What an optimal T2′ certificate looks like

Example 1: the molecule C₂H₆Be (SMILES [CH3][Be][CH3]) with its Be–C3 bond stretched to 2.00 Å, in 6-31G

The molecule C₂H₆Be (SMILES [CH3][Be][CH3], with its heavy atoms numbered from the left), with its Be–C3 bond stretched from 1.72 to 2.00 Å. Its nuclei are fixed at these points, in Å:
C1 0 1.837 0
Be 0 0.113 0
C3 0 −1.887 0
H4 −0.498 2.283 0.862
H5 0.996 2.283 0
H6 −0.498 2.283 −0.862
H7 −0.996 −2.333 0
H8 0.498 −2.333 −0.862
H9 0.498 −2.333 0.862
We keep 16 electrons in 36 localized RHF/6-31G orbitals, and freeze 6 core electrons. Filled in Hartree–Fock: 1 = σ(C1–Be), 2 = σ(C1–H4), 3 = σ(C1–H5), 4 = σ(C1–H6), 5 = σ(Be–C3), 6 = σ(C3–H7), 7 = σ(C3–H8), 8 = σ(C3–H9). Empty: 9 = σ*(C1–Be), 10 = σ*(C1–H4), 11 = σ*(C1–H5), 12 = σ*(C1–H6), 13 = px(Be), 14 = pz(Be), 15 = σ*(Be–C3), 16 = σ*(C3–H7), 17 = σ*(C3–H8), 18 = σ*(C3–H9). Outer (empty, and beyond the valence shells): 19–22 = s, px, py, pz on C1; 23–26 = s, px, py, pz on Be; 27–30 = s, px, py, pz on C3; 31 = s on H4; 32 = s on H5; 33 = s on H6; 34 = s on H7; 35 = s on H8; 36 = s on H9.

H is the Hamiltonian in these orbitals, defined by its integrals rounded to doubles, and E₀ is its lowest singlet energy, in this finite basis and not the continuum. Energies are in millihartree, measured from the Hartree–Fock energy, rounded to −93.81725 hartree. Hartree–Fock means the solution that our iterations reach, which need not be the lowest. Bounds are proved, rounding errors included, and other numbers are only computed. The bounds are rounded outwards, and the windows between them come from the printed numbers. A solve can stop short of its optimum, usually by under 0.1 millihartree, so two solves of the same program can differ slightly.

A lower bound L comes from a semidefinite program that writes H − L as a sum of squares, plus terms that vanish at this electron number and spin. The P, Q and G conditions supply the squares O†O in which O is a sum of terms a_p a_q (P), of terms a†_p a†_q (Q), or of terms a†_p a_q and a constant (G). The T2′ condition supplies (C + u)†(C + u) + (C + v)(C + v)†, whose three-body parts cancel. Here C is a sum of cubic terms a†_p a_q a_r, and u and v are sums of single annihilators. We use the doublet part of T2′, in which C has spin ½ and is a sum of terms E_pq a_r, where E_pq = a†_p↑ a_q↑ + a†_p↓ a_q↓. The dual program minimizes the energy over one- and two-electron density matrices that give the vanishing terms a zero mean and no allowed square a negative one. No real state need have these relaxed density matrices. A square's mean is a quadratic form in its coefficients, so each condition says that this form's matrix has no negative eigenvalue. To write it, we normal-order the terms with respect to Hartree–Fock, and count distinct products of spin-orbital operators as orthonormal.

An upper bound comes from a trial state, for which we try two or more choices of orbitals and starting point, suggested by a rough solve with T2′, and keep the most promising. Apart from the bound, we compute the state's second-order perturbation correction, from a random sample of its terms if there are too many to sum. After the rough solve, each solve starts near the trial state's density matrices or from an earlier solution, so a relaxed value that hardly affects the lower bound can stay too close to the trial state's.

A selected-CI trial state of about 500,000 determinants in localized orbitals gives E₀ ≤ −245.6, and second-order perturbation theory would lower its energy by 4.2. P, Q and G give E₀ ≥ −313.2, so the window between the bounds is 67.6 wide. Adding T2′ gives E₀ ≥ −251.8, a window of 6.2.

Where the energy is. The pair energy of two occupied orbitals is the mean of the terms of H that move an electron from each into the empty orbitals.
pair (a selection) | in the trial state | relaxed, with P, Q and G | relaxed, with T2′ too
1,1: σ(C1–Be), σ(C1–Be) | −13.5 | −18.7 | −14.0
1,3: σ(C1–Be), σ(C1–H5) | −8.8 | −11.5 | −9.3
1,5: σ(C1–Be), σ(Be–C3) | −2.7 | −5.1 | −3.0
2,3: σ(C1–H4), σ(C1–H5) | −7.1 | −9.3 | −7.6
3,3: σ(C1–H5), σ(C1–H5) | −18.1 | −22.7 | −18.4
5,5: σ(Be–C3), σ(Be–C3) | −16.8 | −21.9 | −17.3
5,6: σ(Be–C3), σ(C3–H7) | −8.7 | −11.3 | −9.2
6,6: σ(C3–H7), σ(C3–H7) | −18.2 | −22.8 | −18.5
6,8: σ(C3–H7), σ(C3–H9) | −7.0 | −9.1 | −7.4

Where the slack is. The certificate isn't unique, since a conserved quantity such as N̂ times an annihilator can be moved between C and u and v. We move all of those out of C, which makes its coefficients traceless. A block's weight is the sum of its squared coefficients, its rank counts its orthogonal squares that weigh over 1 millihartree, and its slack is the mean of its squares in the trial state. The slacks add up to the window, apart from rounding. A spin multiplet of squares counts once in the rank, and in full in the weight. With T2′, the ranks can depend on how many squares our solver starts with, and need not be what the optimum requires. With P, Q and G alone:
block | rank | weight | slack
singlet P | 377 | 25000 | 8.23
triplet P | 313 | 47000 | 10.30
singlet Q | 14 | 1500 | 3.71
triplet Q | 1 | 4.6 | 0.00
singlet G | 208 | 34000 | 34.68
triplet G | 124 | 17000 | 10.65
With T2′:
block | rank | weight | slack
singlet P | 154 | 12000 | 0.16
triplet P | 137 | 11000 | 0.02
singlet Q | 2 | 150 | 0.04
triplet Q | 0 | under 1 | 0.00
singlet G | 17 | 2200 | 0.58
triplet G | 12 | 240 | 0.00
T2′ | 40 | 45000 | 5.32

Dressed annihilators. The Hartree–Fock state is annihilated by a_s if s is empty and by a†_s if s is filled. So call a_s the leading term of s, in u if s is empty and in v if it is filled. Let Z be the Gram matrix of the T2′ squares' coefficients, shared equally between the two spins, and let W be its block on the leading terms. Column s of Z W⁻¹ defines a square τ_s with the coefficient 1 on the leading term of s and 0 on the other leading terms. With no repulsion, W could be f − μ on the empty orbitals and μ − f on the filled ones, for the Fock matrix f and a Fermi level μ. The table compares them, for the valence orbitals and one outer orbital of each type. It then gives, in thousandths, the trial state's mean of the leading term's square alone (n_s or 1 − n_s, for one spin), its mean of τ_s, and the mean of τ_s at the relaxed density matrices of P, Q and G, where a negative value is a violation. We start the solver with each W_ss near |f_ss − μ|. We stop it once the bound has settled, so a W_ss that hardly affects the bound can still be well off its optimal value.
orbital (a selection) | f_ss | W_ss | leading term alone | τ_s | τ_s, relaxed
1 σ(C1–Be) | −510 | 273 | 16.9 | 0.66 | −7.5
2 σ(C1–H4) | −633 | 402 | 14.6 | 0.42 | −6.4
3 σ(C1–H5) | −633 | 402 | 14.6 | 0.41 | −6.4
4 σ(C1–H6) | −633 | 402 | 14.6 | 0.42 | −6.4
5 σ(Be–C3) | −450 | 230 | 22.5 | 0.76 | −4.5
6 σ(C3–H7) | −620 | 388 | 14.7 | 0.40 | −5.6
7 σ(C3–H8) | −620 | 388 | 14.6 | 0.42 | −5.6
8 σ(C3–H9) | −620 | 388 | 14.6 | 0.42 | −5.6
9 σ*(C1–Be) | 548 | 382 | 10.3 | 0.32 | −4.1
10 σ*(C1–H4) | 660 | 478 | 11.1 | 0.21 | −3.4
11 σ*(C1–H5) | 660 | 478 | 11.1 | 0.21 | −3.4
12 σ*(C1–H6) | 660 | 478 | 11.1 | 0.21 | −3.4
13 px(Be) | 169 | 62 | 4.5 | 0.48 | −3.7
14 pz(Be) | 169 | 62 | 4.6 | 0.48 | −3.7
15 σ*(Be–C3) | 425 | 265 | 16.5 | 0.43 | −6.0
16 σ*(C3–H7) | 668 | 485 | 11.2 | 0.20 | −3.6
17 σ*(C3–H8) | 669 | 485 | 11.2 | 0.20 | −3.6
18 σ*(C3–H9) | 669 | 485 | 11.2 | 0.20 | −3.6
19 outer s(C1) | 1424 | 1227 | 0.6 | 0.04 | −0.1
20 outer px(C1) | 854 | 698 | 2.0 | 0.10 | −0.6
23 outer s(Be) | 514 | 393 | 1.2 | 0.11 | −0.2
24 outer px(Be) | 456 | 345 | 0.2 | 0.05 | 0.0
31 outer s(H4) | 932 | 762 | 1.4 | 0.06 | 0.0

Off the diagonal:
orbitals (a selection) | f_st | W_st
7,8 (occupied) | −110 | 98
2,4 (occupied) | −108 | 96
1,2 (occupied) | −96 | 83
5,8 (occupied) | −91 | 77
18,36 (empty) | 404 | 343
10,31 (empty) | 403 | 342
9,15 (empty) | 182 | 156
9,21 (empty) | 171 | 133

Double excitations. If the state has the amplitude t on the excitation i↑ j↓ → a↑ b↓, then to first order τ_a needs the term −t E_bj a_i and τ_i the term t E_jb a_a, in order to vanish on it. First-order perturbation theory with the diagonal of f gives t = −(ai|bj)/Δ, where Δ = f_aa + f_bb − f_ii − f_jj. The trial state's counterpart is ⟨a†_a↑ a†_b↓ a_j↓ a_i↑⟩.
i,j → a,b (a selection) | (ai|bj) | Δ | first-order t | trial state | coefficient in τ_a | in τ_i
1,1 → 9,9: σ(C1–Be), σ(C1–Be) → σ*(C1–Be), σ*(C1–Be) | 109 | 2116 | −0.052 | −0.067 | 0.066 | −0.054
1,1 → 9,15: σ(C1–Be), σ(C1–Be) → σ*(C1–Be), σ*(Be–C3) | −7 | 1993 | 0.004 | 0.012 | −0.011 | 0.015
1,1 → 9,21: σ(C1–Be), σ(C1–Be) → σ*(C1–Be), outer py(C1) | 36 | 2473 | −0.015 | −0.012 | 0.017 | −0.004
1,1 → 14,14: σ(C1–Be), σ(C1–Be) → pz(Be), pz(Be) | 21 | 1358 | −0.015 | −0.018 | 0.020 | −0.019
1,3 → 9,11: σ(C1–Be), σ(C1–H5) → σ*(C1–Be), σ*(C1–H5) | 46 | 2351 | −0.020 | −0.020 | 0.021 | −0.014
1,3 → 9,13: σ(C1–Be), σ(C1–H5) → σ*(C1–Be), px(Be) | −20 | 1860 | 0.011 | 0.013 | −0.014 | 0.012
1,5 → 14,14: σ(C1–Be), σ(Be–C3) → pz(Be), pz(Be) | 13 | 1298 | −0.010 | −0.019 | 0.019 | −0.016
2,4 → 10,12: σ(C1–H4), σ(C1–H6) → σ*(C1–H4), σ*(C1–H6) | 41 | 2586 | −0.016 | −0.017 | 0.017 | −0.011
3,3 → 11,11: σ(C1–H5), σ(C1–H5) → σ*(C1–H5), σ*(C1–H5) | 156 | 2586 | −0.060 | −0.083 | 0.078 | −0.066
3,3 → 20,20: σ(C1–H5), σ(C1–H5) → outer px(C1), outer px(C1) | 34 | 2974 | −0.011 | −0.011 | 0.013 | −0.011
3,3 → 32,32: σ(C1–H5), σ(C1–H5) → outer s(H5), outer s(H5) | 74 | 3130 | −0.024 | −0.026 | 0.026 | −0.019
4,2 → 10,12: σ(C1–H6), σ(C1–H4) → σ*(C1–H4), σ*(C1–H6) | 15 | 2586 | −0.006 | −0.012 | 0.011 | −0.010
5,5 → 9,15: σ(Be–C3), σ(Be–C3) → σ*(C1–Be), σ*(Be–C3) | −2 | 1873 | 0.001 | 0.013 | −0.014 | 0.019
5,5 → 14,14: σ(Be–C3), σ(Be–C3) → pz(Be), pz(Be) | 21 | 1238 | −0.017 | −0.019 | 0.023 | −0.021
5,5 → 15,15: σ(Be–C3), σ(Be–C3) → σ*(Be–C3), σ*(Be–C3) | 117 | 1750 | −0.067 | −0.096 | 0.099 | −0.081
5,6 → 15,16: σ(Be–C3), σ(C3–H7) → σ*(Be–C3), σ*(C3–H7) | −46 | 2163 | 0.021 | 0.023 | −0.024 | 0.018
5,6 → 15,28: σ(Be–C3), σ(C3–H7) → σ*(Be–C3), outer px(C3) | −30 | 2346 | 0.013 | 0.012 | −0.013 | 0.009
6,5 → 13,15: σ(C3–H7), σ(Be–C3) → px(Be), σ*(Be–C3) | −16 | 1664 | 0.010 | 0.012 | −0.014 | 0.013
6,5 → 15,16: σ(C3–H7), σ(Be–C3) → σ*(Be–C3), σ*(C3–H7) | −13 | 2163 | 0.006 | 0.013 | −0.012 | 0.009
6,6 → 16,16: σ(C3–H7), σ(C3–H7) → σ*(C3–H7), σ*(C3–H7) | 156 | 2576 | −0.061 | −0.083 | 0.077 | −0.067
6,6 → 28,28: σ(C3–H7), σ(C3–H7) → outer px(C3), outer px(C3) | 35 | 2942 | −0.012 | −0.012 | 0.014 | −0.012
6,6 → 34,34: σ(C3–H7), σ(C3–H7) → outer s(H7), outer s(H7) | 76 | 3104 | −0.024 | −0.027 | 0.027 | −0.020
7,8 → 17,18: σ(C3–H8), σ(C3–H9) → σ*(C3–H8), σ*(C3–H9) | 41 | 2578 | −0.016 | −0.018 | 0.017 | −0.011

Other terms. These are the largest coefficients of E_pq a_r in some of the τ_s. Before each we give the integral (sr|pq), to which its product with a†_s contributes.

τ_5, led by σ(Be–C3):
p,q,r | (sr|pq) | coefficient
15,15,5: σ*(Be–C3), σ*(Be–C3), σ(Be–C3) | 484 | −0.17
5,5,5: σ(Be–C3), σ(Be–C3), σ(Be–C3) | 542 | −0.13
29,29,15: outer py(C3), outer py(C3), σ*(Be–C3) | −94 | 0.11
18,18,15: σ*(C3–H9), σ*(C3–H9), σ*(Be–C3) | −116 | 0.11
16,16,15: σ*(C3–H7), σ*(C3–H7), σ*(Be–C3) | −116 | 0.11
17,17,15: σ*(C3–H8), σ*(C3–H8), σ*(Be–C3) | −116 | 0.11
29,29,5: outer py(C3), outer py(C3), σ(Be–C3) | 364 | −0.10
3,3,5: σ(C1–H5), σ(C1–H5), σ(Be–C3) | 160 | 0.10

τ_6, led by σ(C3–H7):
p,q,r | (sr|pq) | coefficient
34,34,6: outer s(H7), outer s(H7), σ(C3–H7) | 492 | −0.23
16,16,6: σ*(C3–H7), σ*(C3–H7), σ(C3–H7) | 626 | −0.18
34,16,34: outer s(H7), σ*(C3–H7), outer s(H7) | −74 | 0.17
34,34,16: outer s(H7), outer s(H7), σ*(C3–H7) | −117 | 0.17
6,6,6: σ(C3–H7), σ(C3–H7), σ(C3–H7) | 666 | −0.13
34,16,16: outer s(H7), σ*(C3–H7), σ*(C3–H7) | −35 | 0.12
16,34,6: σ*(C3–H7), outer s(H7), σ(C3–H7) | 121 | −0.10
16,6,16: σ*(C3–H7), σ(C3–H7), σ*(C3–H7) | 156 | −0.08

τ_15, led by σ*(Be–C3):
p,q,r | (sr|pq) | coefficient
16,16,5: σ*(C3–H7), σ*(C3–H7), σ(Be–C3) | −116 | −0.17
18,18,5: σ*(C3–H9), σ*(C3–H9), σ(Be–C3) | −116 | −0.17
17,17,5: σ*(C3–H8), σ*(C3–H8), σ(Be–C3) | −116 | −0.17
8,8,5: σ(C3–H9), σ(C3–H9), σ(Be–C3) | −106 | −0.17
6,6,5: σ(C3–H7), σ(C3–H7), σ(Be–C3) | −106 | −0.17
7,7,5: σ(C3–H8), σ(C3–H8), σ(Be–C3) | −106 | −0.17
29,29,5: outer py(C3), outer py(C3), σ(Be–C3) | −94 | −0.14
30,30,5: outer pz(C3), outer pz(C3), σ(Be–C3) | −72 | −0.13

How the squares rebuild H. The term a†_s↑ a†_p↓ a_q↓ a_r↑ has the coefficient (sr|pq) in H. The T2′ squares supply it through products of a cubic term with a single operator from u or v, which can carry any of the four indices, and through products of two cubic terms. Up to rounding, the parts in each row add up to the integral.
integral (a selection) | value | single s | single r | single p | single q | two cubic terms | P | Q and G
(2,4|10,12) | 16 | 5 | 5 | 2 | 2 | 1 | 0 | 0
(3,11|3,11) | 156 | 26 | 40 | 26 | 40 | −3 | 13 | 15
(3,32|11,32) | −73 | −14 | −22 | 1 | −24 | 3 | −16 | −1
(5,7|5,7) | 21 | 2 | 3 | 2 | 3 | −1 | 1 | 11
(6,7|16,7) | 17 | 0 | 5 | 5 | 6 | 1 | 0 | 0
(6,16|6,16) | 156 | 25 | 40 | 25 | 40 | −3 | 14 | 15
(6,34|16,34) | −74 | −14 | −23 | 1 | −25 | 3 | −16 | −1
(7,8|7,8) | 18 | 0 | 0 | 0 | 0 | −3 | 1 | 20
(11,32|11,32) | 82 | −3 | −7 | −3 | −7 | −6 | 108 | 0
(16,34|16,34) | 82 | −4 | −11 | −4 | −11 | −7 | 119 | 0

Example 2: formaldehyde beside beryllium dihydride, 2.90 Å apart (singlet), in 6-31G

The definitions and methods carry over from above, with every symbol now referring to this example.

Formaldehyde beside beryllium dihydride, stacked in parallel 2.90 Å apart (atoms 1 to 4 are the first one's). Its nuclei are fixed at these points, in Å:
C −0.521 0.791 0
O 0.671 0.791 0
H3 −1.119 0.791 0.927
H4 −1.119 0.791 −0.927
Be 0 −2.109 0
H6 −1.279 −2.109 0
H7 1.279 −2.109 0
We keep 16 electrons in 32 localized RHF/6-31G orbitals, and freeze 6 core electrons. Filled in Hartree–Fock: 1 = σ(C–O), 2 = π(C–O), 3 = σ(C–H3), 4 = σ(C–H4), 5 = sp(O), 6 = pz(O), 7 = σ(Be–H6), 8 = σ(Be–H7). Empty: 9 = σ*(C–O), 10 = π*(C–O), 11 = σ*(C–H3), 12 = σ*(C–H4), 13 = pz(Be), 14 = p(Be), 15 = σ*(Be–H6), 16 = σ*(Be–H7). Outer (empty, and beyond the valence shells): 17–20 = s, px, py, pz on C; 21–24 = s, px, py, pz on O; 25 = s on H3; 26 = s on H4; 27–30 = s, px, py, pz on Be; 31 = s on H6; 32 = s on H7.

Energies are in millihartree, measured from the Hartree–Fock energy, rounded to −129.56122 hartree.

A selected-CI trial state of about 1 million determinants in localized orbitals gives E₀ ≤ −272.2, and second-order perturbation theory would lower its energy by 1.4. P, Q and G give E₀ ≥ −338.3, so the window between the bounds is 66.1 wide. Adding T2′ gives E₀ ≥ −275.7, a window of 3.5.

Where the energy is.
pair (a selection) | in the trial state | relaxed, with P, Q and G | relaxed, with T2′ too
1,1: σ(C–O), σ(C–O) | −11.8 | −16.5 | −12.0
1,2: σ(C–O), π(C–O) | −24.8 | −28.7 | −25.0
2,2: π(C–O), π(C–O) | −30.4 | −33.2 | −30.6
2,5: π(C–O), sp(O) | −14.9 | −18.4 | −15.1
2,6: π(C–O), pz(O) | −20.3 | −24.8 | −20.7
3,3: σ(C–H3), σ(C–H3) | −19.0 | −25.1 | −19.2
5,6: sp(O), pz(O) | −13.2 | −16.4 | −13.5
7,7: σ(Be–H6), σ(Be–H6) | −17.2 | −19.2 | −17.4
8,8: σ(Be–H7), σ(Be–H7) | −17.5 | −19.4 | −17.7

Where the slack is. With P, Q and G alone:
block | rank | weight | slack
singlet P | 278 | 19000 | 5.82
triplet P | 217 | 34000 | 7.29
singlet Q | 19 | 2400 | 5.28
triplet Q | 2 | 350 | 0.96
singlet G | 184 | 32000 | 34.66
triplet G | 110 | 16000 | 11.96
With T2′:
block | rank | weight | slack
singlet P | 125 | 9200 | 0.07
triplet P | 98 | 7400 | 0.01
singlet Q | 4 | 280 | 0.04
triplet Q | 0 | under 1 | 0.00
singlet G | 18 | 2000 | 0.40
triplet G | 18 | 580 | 0.01
T2′ | 36 | 43000 | 2.78

Dressed annihilators.
orbital (a selection) | f_ss | W_ss | leading term alone | τ_s | τ_s, relaxed
1 σ(C–O) | −1279 | 866 | 11.1 | 0.15 | −5.2
2 π(C–O) | −554 | 262 | 42.8 | 0.51 | −11.9
3 σ(C–H3) | −746 | 419 | 14.3 | 0.25 | −6.1
4 σ(C–H4) | −746 | 419 | 14.3 | 0.25 | −6.1
5 sp(O) | −851 | 457 | 9.3 | 0.26 | −5.6
6 pz(O) | −533 | 168 | 13.4 | 0.42 | 7.4
7 σ(Be–H6) | −481 | 218 | 13.8 | 0.20 | −5.0
8 σ(Be–H7) | −462 | 198 | 14.1 | 0.19 | −4.5
9 σ*(C–O) | 804 | 634 | 11.9 | 0.16 | −5.9
10 π*(C–O) | 179 | 68 | 39.2 | 0.58 | −4.7
11 σ*(C–H3) | 580 | 473 | 13.2 | 0.17 | −6.4
12 σ*(C–H4) | 580 | 474 | 13.2 | 0.17 | −6.4
13 pz(Be) | 121 | 78 | 3.0 | 0.08 | 0.2
14 p(Be) | 144 | 99 | 4.0 | 0.17 | −1.4
15 σ*(Be–H6) | 666 | 552 | 7.9 | 0.06 | −0.7
16 σ*(Be–H7) | 677 | 561 | 8.1 | 0.06 | −0.6
17 outer s(C) | 980 | 864 | 1.3 | 0.04 | −0.5
18 outer px(C) | 666 | 576 | 1.7 | 0.06 | −0.5
21 outer s(O) | 1773 | 1582 | 3.4 | 0.04 | −0.7
22 outer px(O) | 1248 | 1072 | 3.5 | 0.05 | −0.8
25 outer s(H3) | 847 | 749 | 1.4 | 0.04 | 0.0
27 outer s(Be) | 478 | 420 | 1.6 | 0.04 | −0.1
28 outer px(Be) | 384 | 369 | 1.9 | 0.04 | −0.1

Off the diagonal:
orbitals (a selection) | f_st | W_st
1,5 (occupied) | −300 | 266
3,4 (occupied) | −116 | 105
1,4 (occupied) | −95 | 87
4,6 (occupied) | 88 | −76
11,25 (empty) | 384 | 326
16,32 (empty) | 380 | 298
15,31 (empty) | 379 | 299
9,18 (empty) | −277 | −228

Double excitations.
i,j → a,b (a selection) | (ai|bj) | Δ | first-order t | trial state | coefficient in τ_a | in τ_i
1,1 → 9,9: σ(C–O), σ(C–O) → σ*(C–O), σ*(C–O) | 174 | 4166 | −0.042 | −0.048 | 0.044 | −0.049
1,2 → 9,10: σ(C–O), π(C–O) → σ*(C–O), π*(C–O) | 130 | 2816 | −0.046 | −0.046 | 0.046 | −0.051
1,6 → 9,24: σ(C–O), pz(O) → σ*(C–O), outer pz(O) | 89 | 3922 | −0.023 | −0.022 | 0.021 | −0.023
2,2 → 10,10: π(C–O), π(C–O) → π*(C–O), π*(C–O) | 167 | 1466 | −0.114 | −0.151 | 0.158 | −0.151
2,6 → 10,12: π(C–O), pz(O) → π*(C–O), σ*(C–H4) | −44 | 1846 | 0.024 | 0.023 | −0.024 | 0.024
2,6 → 10,24: π(C–O), pz(O) → π*(C–O), outer pz(O) | 70 | 2572 | −0.027 | −0.022 | 0.023 | −0.022
3,3 → 11,11: σ(C–H3), σ(C–H3) → σ*(C–H3), σ*(C–H3) | 157 | 2652 | −0.059 | −0.082 | 0.072 | −0.073
3,3 → 25,25: σ(C–H3), σ(C–H3) → outer s(H3), outer s(H3) | 73 | 3186 | −0.023 | −0.025 | 0.024 | −0.017
5,5 → 10,10: sp(O), sp(O) → π*(C–O), π*(C–O) | 54 | 2060 | −0.026 | −0.027 | 0.029 | −0.044
5,5 → 22,22: sp(O), sp(O) → outer px(O), outer px(O) | 74 | 4198 | −0.018 | −0.023 | 0.024 | −0.018
6,6 → 24,24: pz(O), pz(O) → outer pz(O), outer pz(O) | 138 | 3678 | −0.038 | −0.042 | 0.044 | −0.026
7,7 → 13,13: σ(Be–H6), σ(Be–H6) → pz(Be), pz(Be) | 28 | 1204 | −0.023 | −0.026 | 0.027 | −0.029
7,7 → 14,14: σ(Be–H6), σ(Be–H6) → p(Be), p(Be) | 29 | 1250 | −0.023 | −0.026 | 0.022 | −0.031
7,7 → 31,31: σ(Be–H6), σ(Be–H6) → outer s(H6), outer s(H6) | 67 | 3126 | −0.021 | −0.024 | 0.028 | −0.017
7,8 → 13,13: σ(Be–H6), σ(Be–H7) → pz(Be), pz(Be) | 15 | 1185 | −0.013 | −0.025 | 0.022 | −0.015
7,8 → 14,14: σ(Be–H6), σ(Be–H7) → p(Be), p(Be) | 15 | 1231 | −0.012 | −0.024 | 0.019 | −0.015
8,8 → 13,13: σ(Be–H7), σ(Be–H7) → pz(Be), pz(Be) | 29 | 1166 | −0.025 | −0.028 | 0.027 | −0.033
8,8 → 14,14: σ(Be–H7), σ(Be–H7) → p(Be), p(Be) | 30 | 1212 | −0.025 | −0.028 | 0.024 | −0.035
8,8 → 16,16: σ(Be–H7), σ(Be–H7) → σ*(Be–H7), σ*(Be–H7) | 130 | 2278 | −0.057 | −0.083 | 0.079 | −0.065
8,8 → 32,32: σ(Be–H7), σ(Be–H7) → outer s(H7), outer s(H7) | 66 | 3124 | −0.021 | −0.024 | 0.027 | −0.018

Other terms.

τ_4, led by σ(C–H4):
p,q,r | (sr|pq) | coefficient
26,26,4: outer s(H4), outer s(H4), σ(C–H4) | 491 | −0.24
26,12,26: outer s(H4), σ*(C–H4), outer s(H4) | −72 | 0.15
26,26,12: outer s(H4), outer s(H4), σ*(C–H4) | −109 | 0.15
12,12,4: σ*(C–H4), σ*(C–H4), σ(C–H4) | 637 | −0.15
4,4,4: σ(C–H4), σ(C–H4), σ(C–H4) | 696 | −0.12
26,12,12: outer s(H4), σ*(C–H4), σ*(C–H4) | −31 | 0.10
12,26,4: σ*(C–H4), outer s(H4), σ(C–H4) | 125 | −0.09
26,4,26: outer s(H4), σ(C–H4), outer s(H4) | 73 | −0.08

τ_8, led by σ(Be–H7):
p,q,r | (sr|pq) | coefficient
16,16,8: σ*(Be–H7), σ*(Be–H7), σ(Be–H7) | 537 | −0.34
8,8,8: σ(Be–H7), σ(Be–H7), σ(Be–H7) | 569 | −0.32
32,32,8: outer s(H7), outer s(H7), σ(Be–H7) | 463 | −0.23
13,13,8: pz(Be), pz(Be), σ(Be–H7) | 330 | −0.16
16,8,16: σ*(Be–H7), σ(Be–H7), σ*(Be–H7) | 130 | −0.15
30,30,8: outer pz(Be), outer pz(Be), σ(Be–H7) | 296 | −0.15
29,29,8: outer py(Be), outer py(Be), σ(Be–H7) | 297 | −0.14
14,14,8: p(Be), p(Be), σ(Be–H7) | 334 | −0.14

τ_9, led by σ*(C–O):
p,q,r | (sr|pq) | coefficient
5,5,5: sp(O), sp(O), sp(O) | 63 | 0.10
22,22,5: outer px(O), outer px(O), sp(O) | 39 | 0.05
6,6,1: pz(O), pz(O), σ(C–O) | −162 | −0.05
1,1,9: σ(C–O), σ(C–O), σ*(C–O) | 761 | 0.05
10,2,1: π*(C–O), π(C–O), σ(C–O) | 130 | 0.05
5,5,1: sp(O), sp(O), σ(C–O) | −153 | −0.05
2,10,1: π(C–O), π*(C–O), σ(C–O) | 130 | 0.05
9,1,1: σ*(C–O), σ(C–O), σ(C–O) | 174 | 0.04

How the squares rebuild H.
integral (a selection) | value | single s | single r | single p | single q | two cubic terms | P | Q and G
(1,2|1,2) | 72 | 23 | 6 | 23 | 6 | 6 | 0 | 9
(1,2|5,10) | −39 | −20 | −1 | −14 | −2 | 0 | 0 | −1
(1,9|1,9) | 174 | 38 | 32 | 38 | 32 | 0 | 1 | 32
(2,5|10,5) | −57 | 1 | −23 | −3 | −24 | −5 | 0 | −3
(2,5|21,23) | 58 | 19 | 12 | 24 | −2 | 5 | 0 | 0
(2,10|2,10) | 167 | 41 | 12 | 41 | 12 | 36 | 2 | 23
(2,10|23,10) | −82 | −17 | 0 | −29 | 2 | −19 | 1 | −19
(5,6|5,6) | 108 | 24 | 9 | 24 | 9 | 0 | 0 | 41
(5,6|21,24) | 77 | 33 | 15 | 5 | 15 | 9 | 0 | 0
(8,16|32,16) | −81 | −11 | −28 | −5 | −32 | 8 | −16 | 3
(10,23|10,23) | 75 | −1 | 26 | −1 | 26 | 1 | 15 | 9
(16,32|16,32) | 90 | 9 | 28 | 9 | 28 | −3 | 21 | 0